Free energy of a mixed-spin Heisenberg cluster on a bipyramid over a 3-gon

Quantum spins a, e of size 1 and b, c, d of size 5/2 have H = ΣJ S·S′ = a·b + a·c + a·d + b·e + c·e + d·e + 3 (b·c + b·d + c·d). With ħ and Boltzmann's constant 1, bound F = −T ln Z at T = 20.

Bounds are rounded outwards (lower ones down, upper ones up), and the gaps between them come from the printed numbers.

There are 3² × 6³ = 1944 states. With X = S(S + 1) = 2 and 35/4, the means mₙ of Hⁿ over them are m₁ = 0, m₂ = ΣJ²XX′/3 = (6×2×(35/4) + 3×9×(35/4)²)/3 = 11585/16 and, with seven triangles, abc, abd, acd, bcd, bce, bde and cde, m₃ = (2/3)ΣΠ(JX) − ΣJ³XX′/6 = (2/3)(6×3675/8 + 1157625/64) − (100905/16)/6 = 12845. Exact integer traces give the next ones as 1036153475/768, 3952211935/72.

Adding angular momenta, a·(b + c + d) ≥ −17/2, 3 (b·c + b·d + c·d) ≥ −153/4 and e·(b + c + d) ≥ −17/2, so H ≥ −221/4. Parallel spins give the ceiling 285/4.

Z/1944 is the mean over the spectrum of φ(x) = exp(−(1/20)x), whose derivatives alternate in sign. A Gauss, Radau or Lobatto rule replaces the spectrum by a few weighted nodes with the same first K moments. It fixes none, one or both of those two ends as nodes, and the others are the roots of an orthogonal polynomial. By Hermite's remainder it overestimates Z if it has a node at −221/4, and otherwise underestimates it.
K = 2: Radau gives 0.191722 φ(−221/4) + 0.80828 φ(13.105) ≈ 3.0368 + 0.4197, so F ≥ −176.256.
   Radau gives 0.87518 φ(−10.162) + 0.1248 φ(285/4) ≈ 1.4547 + 0.0035, so F ≤ −158.994.
K = 3: Lobatto gives 0.100312 φ(−221/4) + 0.8174 φ(−0.3922) + 0.08229 φ(285/4) ≈ 1.5889 + 0.8336 + 0.0023, so F ≥ −169.166.
   Gauss, from the roots of 5296x² − 93952x − 3834635, gives 0.656535 φ(−19.4626) + 0.3435 φ(37.20) ≈ 1.7373 + 0.0535, so F ≤ −163.103.
K = 4: Radau, from the roots of x² − 31.509x − 543.62, gives 0.042459 φ(−221/4) + 0.705138 φ(−12.3849) + 0.2524 φ(43.89) ≈ 0.67252 + 1.30981 + 0.02812, so F ≥ −165.418.
   Radau, from the roots of x² + 1.281x − 530.8, gives 0.53027 φ(−23.688) + 0.4280 φ(22.41) + 0.04169 φ(285/4) ≈ 1.7333 + 0.1396 + 0.0012, so F ≤ −164.012.
K = 5: Lobatto, from the roots of x² − 10.5084x − 535.384, gives 0.0209435 φ(−221/4) + 0.602622 φ(−18.4732) + 0.34379 φ(28.982) + 0.03264 φ(285/4) ≈ 0.33173 + 1.51770 + 0.08072 + 0.00093, so F ≥ −164.612.
   Gauss, from the roots of x³ − 36.27512x² − 1219.790x + 13420.46, gives 0.414265 φ(−27.0774) + 0.455664 φ(9.14289) + 0.130071 φ(54.2096) ≈ 1.6042 + 0.2885 + 0.0087, so F ≤ −164.301.
K = 6: Radau, from the roots of x³ − 50.415x² − 774.25x + 21107, gives 0.009864 φ(−221/4) + 0.49767 φ(−23.025) + 0.3925 φ(15.94) + 0.09992 φ(57.50) ≈ 0.1562 + 1.5737 + 0.1769 + 0.0056, so F ≥ −164.418.
   Radau, from the roots of x³ − 11.088x² − 1187.5x + 52.354, gives 0.329740 φ(−29.3848) + 0.4479 φ(0.04407) + 0.20032 φ(40.429) + 0.02204 φ(285/4) ≈ 1.43303 + 0.44691 + 0.02654 + 0.00063, so F ≤ −164.361.

Twenty traces took 1 s. Gaps are relative to −T ln 1944 − F, which is 12.9 at the last row's midpoint.
K | F ≥ | F ≤ | gap
6 | −164.418 | −164.361 | 0.44%
7 | −164.3829 | −164.3736 | 0.072%
8 | −164.3774 | −164.3759 | 0.012%
9 | −164.37641 | −164.37622 | 0.0015%
10 | −164.376303 | −164.376279 | 0.00019%
11 | −164.3762868 | −164.3762843 | 1.9×10⁻⁵%
For the lower bound at K = 6, the bond-by-bond floor −399/4 gives −164.507, and the floor −39.76 from a certified diagonalization gives −164.396.

The susceptibility has χT = tr M²e^(−H/T)/Z, with M = ΣSᶻ. The same rules bound that trace, on the spectrum weighted by M², and it is divided by the opposite bound on Z. The mean of M² over all states is ΣX/3 = 121/12, that of M²H is (2/9)ΣJXX′ = 4235/24, and higher powers of H give 2055865/192, 549176705/1152, 29229178195/1024. With K = 12:
T | F ≥ | F ≤ | χT ≥ | χT ≤
80 | −609.981 | −609.980 | 8.147 | 8.148
40 | −310.573 | −310.572 | 6.716 | 6.717
20 | −164.377 | −164.376 | 4.930 | 4.931
10 | −94.951 | −94.949 | 3.316 | 3.317
5 | −63.21 | −63.13 | 2.11 | 2.22